Choosing moments to bound the energy of a seven-site piece of the triangular lattice in the attractive Hubbard model

The sites, with one orbital each, lie on a triangular grid:

 1   2   3   4   5
   6       7

The eight nearest-neighbour bonds are 1–2–3–4–5, 1–6, 2–6, 3–7 and 4–7. The Hamiltonian is H = −t Σ hᵢⱼ + U Σ nᵢ↑nᵢ↓, where hᵢⱼ = Σσ (c†ᵢσ cⱼσ + h.c.) hops along a bond. Here t = 1 and U = −6, so energies are in units of t.

E₀ is the lowest energy of this finite lattice model with six electrons. Which of 11 families of constraints raise a lower bound on it most cheaply?

Bounds are rounded outwards (lower ones down, upper ones up). Unless stated otherwise, gaps and percentages come from the printed numbers.

The one-electron levels are −2.476, −1.841, −0.354, 0.502, 1, 1.382 and 1.786, so six free electrons close a shell below a gap of 0.856, at a total of −9.34. With the interaction, the best determinant found gives E₀ ≤ −20.2137, and a Lanczos vector of spin 0 over 1225 determinants gives E₀ ≤ −21.4384. Their difference, 1.2247, serves as the correlation energy.

A ground state makes the matrix ⟨A†B⟩ positive semidefinite for A, B in any list of operators, and has ⟨A†(Σnᵢ − 6)⟩ = 0, so the least ⟨H⟩ under these conditions is a lower bound. The first list has 1, cᵢσ, nᵢ, nᵢ↑nᵢ↓, cᵢ↑cᵢ↓, the spins Sᵢ and their adjoints. Averaging over spin rotations and the symmetry (1↔6) leaves 123 unknown moments, and the bound is −27.3419, which up to rounding is the free value plus U for three pairs. No state has the optimal moments found. They make site 4 empty, single and double with probabilities p₀ = 0.555, p₁ = 0.000 and p₂ = 0.445, for which Cauchy–Schwarz limits √(⟨h₃₄⟩² + ⟨h₄₅⟩² + ⟨h₄₇⟩²) to √(8p₁)(√p₀ + √p₂) = 0.00, yet they have √(0.803² + 1.567² + 0.912²) = 1.98.

At site 2 the equations of motion are
  [c₂↑, H] = −c₁↑ − c₃↑ − c₆↑ − 6n₂↓c₂↑,
  [n₂↓c₂↑, H] = −6n₂↓c₂↑ − (n₂↓c₁↑ − S⁻₂c₁↓ + c†₁↓c₂↑c₂↓) − (n₂↓c₃↑ − S⁻₂c₃↓ + c†₃↓c₂↑c₂↓) − (n₂↓c₆↑ − S⁻₂c₆↓ + c†₆↓c₂↑c₂↓).
They suggest some of these 11 candidates, each taken together with adjoints, spin-rotated images and i ↔ j:
- Hubbard operators: nᵢ↓cᵢ↑ on the 7 sites
- hops: Σσ c†ᵢσ cⱼσ on the 8 bonds
- triplet pairs: cᵢ↑cⱼ↑ on the 8 bonds
- spin-dressed electrons: Sᶻᵢcⱼ↑ + S⁻ᵢcⱼ↓ on the 8 bonds
- charge-dressed electrons: nᵢcⱼ↑ on the 8 bonds
- pair-dressed holes: c†ⱼ↓cᵢ↑cᵢ↓ on the 8 bonds
- exchange operators: Sᵢ·Sⱼ on the 8 bonds
- assisted hops: Σσ (nᵢ,−σ − ½)c†ᵢσ cⱼσ on the 8 bonds
- distant charge dressings: nᵢcₖ↑ on the 6 pairs i, k two bonds apart
- two-site density matrices: ρ ⪰ 0 on the 8 bonds
- three-site density matrices: ρ ⪰ 0 on the 8 connected triples

Each round tries every candidate left. The table gives the share of the remaining gap that it closes, and in brackets the moments that it adds. Of those that close at least 2% and a third of the round's largest share, the best per added moment is kept. A row ends when its family is kept. We stop after six rounds. Figures for sets whose bounds aren't printed use unrounded values.

candidate | round 1 | round 2 | round 3 | round 4 | round 5 | round 6
Hubbard operators | 91% (47) | 74% (27)
hops | 70% (112) | 34% (99) | 3% (99) | 1% (79) | 0% (69) | 0% (59)
triplet pairs | 0% (17) | 1% (17) | 0% (17) | 0% (17) | 0% (17) | 0% (7)
spin-dressed electrons | 73% (143) | 23% (123) | 27% (169) | 43% (245) | 44% (321)
charge-dressed electrons | 0% (140) | 21% (120) | 52% (166)
pair-dressed holes | 0% (127) | 30% (114) | 28% (169) | 68% (245)
exchange operators | 0% (77) | 1% (77) | 1% (77) | 0% (77) | 0% (77) | 0% (62)
assisted hops | 80% (299) | 56% (279) | 13% (274) | 10% (245) | 0% (216) | 0% (187)
distant charge dressings | 0% (96) | 7% (96) | 6% (123) | 35% (154) | 24% (214) | 18% (274)
two-site density matrices | 66% (20)
three-site density matrices | 90% (485) | 69% (465) | 55% (450) | 48% (374) | 29% (295) | 32% (216)

round | added | moments | largest block | seconds for the kept set | E₀ ≥ | gap/correlation energy
1 | two-site density matrices | 143 | 12 | 0.09 | −23.4225 | 162%
2 | Hubbard operators | 170 | 12 | 0.1 | −21.9622 | 43%
3 | charge-dressed electrons | 336 | 25 | 0.1 | −21.6887 | 20%
4 | pair-dressed holes | 581 | 38 | 0.2 | −21.5184 | 6.5%
5 | spin-dressed electrons | 902 | 51 | 0.6 | −21.4835 | 3.7%
6 | three-site density matrices | 1118 | 51 | 1.4 | −21.4690 | 2.5%

The pair-dressed holes work together with the two-site density matrices: they raise the bound by under 0.001 in round 1, but by 0.604 in round 2. Once the two-site density matrices are in, the gain from assisted hops falls from 4.723 to 1.102. Leaving one family out of the final set multiplies its gap by 1.00 (two-site density matrices), 6.9 (Hubbard operators), 2.4 (charge-dressed electrons), 2.7 (pair-dressed holes), 1.87 (spin-dressed electrons) and 1.47 (three-site density matrices).

Here are some uncertified moments of the optima found, beside the symmetry-averaged trial state's. Some spin correlations are left out.

moment | round 1 | round 2 | round 6 | trial state
⟨n₁⟩ | 0.671 | 0.721 | 0.673 | 0.660
⟨n₂⟩ | 1.010 | 0.902 | 0.742 | 0.715
⟨n₃⟩ | 0.986 | 0.921 | 0.937 | 0.928
⟨n₄⟩ | 0.971 | 0.933 | 0.685 | 0.656
⟨n₅⟩ | 1.020 | 1.047 | 1.585 | 1.665
⟨n₁↑n₁↓⟩ | 0.272 | 0.297 | 0.267 | 0.260
⟨n₂↑n₂↓⟩ | 0.431 | 0.369 | 0.288 | 0.275
⟨n₃↑n₃↓⟩ | 0.419 | 0.384 | 0.387 | 0.383
⟨n₄↑n₄↓⟩ | 0.415 | 0.386 | 0.262 | 0.247
⟨n₅↑n₅↓⟩ | 0.440 | 0.489 | 0.759 | 0.799
⟨h₁₂⟩ | 0.891 | 0.818 | 0.870 | 0.891
⟨h₁₆⟩ | 0.886 | 0.924 | 0.887 | 0.896
⟨h₂₃⟩ | 1.420 | 0.811 | 0.517 | 0.438
⟨h₃₄⟩ | 0.875 | 0.727 | 0.729 | 0.731
⟨h₃₇⟩ | 1.023 | 0.844 | 0.976 | 0.999
⟨S₁·S₂⟩ | – | – | −0.049 | −0.051
⟨S₁·S₆⟩ | – | – | −0.050 | −0.051
⟨S₂·S₃⟩ | – | – | −0.022 | −0.018
⟨S₃·S₄⟩ | – | – | −0.039 | −0.040

The mean occupations per one-electron orbital, each rounded on its own, are:

level | round 1 | round 2 | round 6 | trial state
−2.476 | 1.866 | 1.799 | 1.686 | 1.676
−1.841 | 1.929 | 1.668 | 1.587 | 1.581
−0.354 | 1.665 | 1.227 | 1.561 | 1.603
0.502 | 0.247 | 0.590 | 0.381 | 0.359
1.000 | 0.228 | 0.259 | 0.229 | 0.212
1.382 | 0.028 | 0.272 | 0.324 | 0.331
1.786 | 0.039 | 0.186 | 0.232 | 0.239

With the multipliers checked in interval arithmetic, the families kept give −21.4690 ≤ E₀ ≤ −21.4384. For other values of U, here is the bracket with the first list and Hubbard operators, and the share of it that one more family closes.

U | −8 | −2 | 1 | 2 | 4 | 8 | 16
E₀ ≤ | −26.655 | −12.578 | −8.082 | −7.071 | −5.683 | −4.351 | −3.459
E₀ ≥ | −27.237 | −12.771 | −8.185 | −7.424 | −6.419 | −5.306 | −4.423
hops | 0% | 0% | 0% | 1% | 2% | 2% | 3%
triplet pairs | 0% | 0% | 0% | 0% | 0% | 0% | 0%
spin-dressed electrons | 16% | 55% | 82% | 80% | 72% | 66% | 67%
charge-dressed electrons | 54% | 59% | 59% | 42% | 30% | 28% | 38%
pair-dressed holes | 28% | 35% | 36% | 18% | 8% | 7% | 7%
exchange operators | 0% | 0% | 0% | 0% | 0% | 0% | 0%
assisted hops | 18% | 4% | 3% | 9% | 18% | 32% | 55%
distant charge dressings | 4% | 18% | 16% | 9% | 6% | 6% | 7%
two-site density matrices | 6% | 8% | 4% | 14% | 24% | 37% | 54%
three-site density matrices | 57% | 59% | 66% | 74% | 73% | 71% | 78%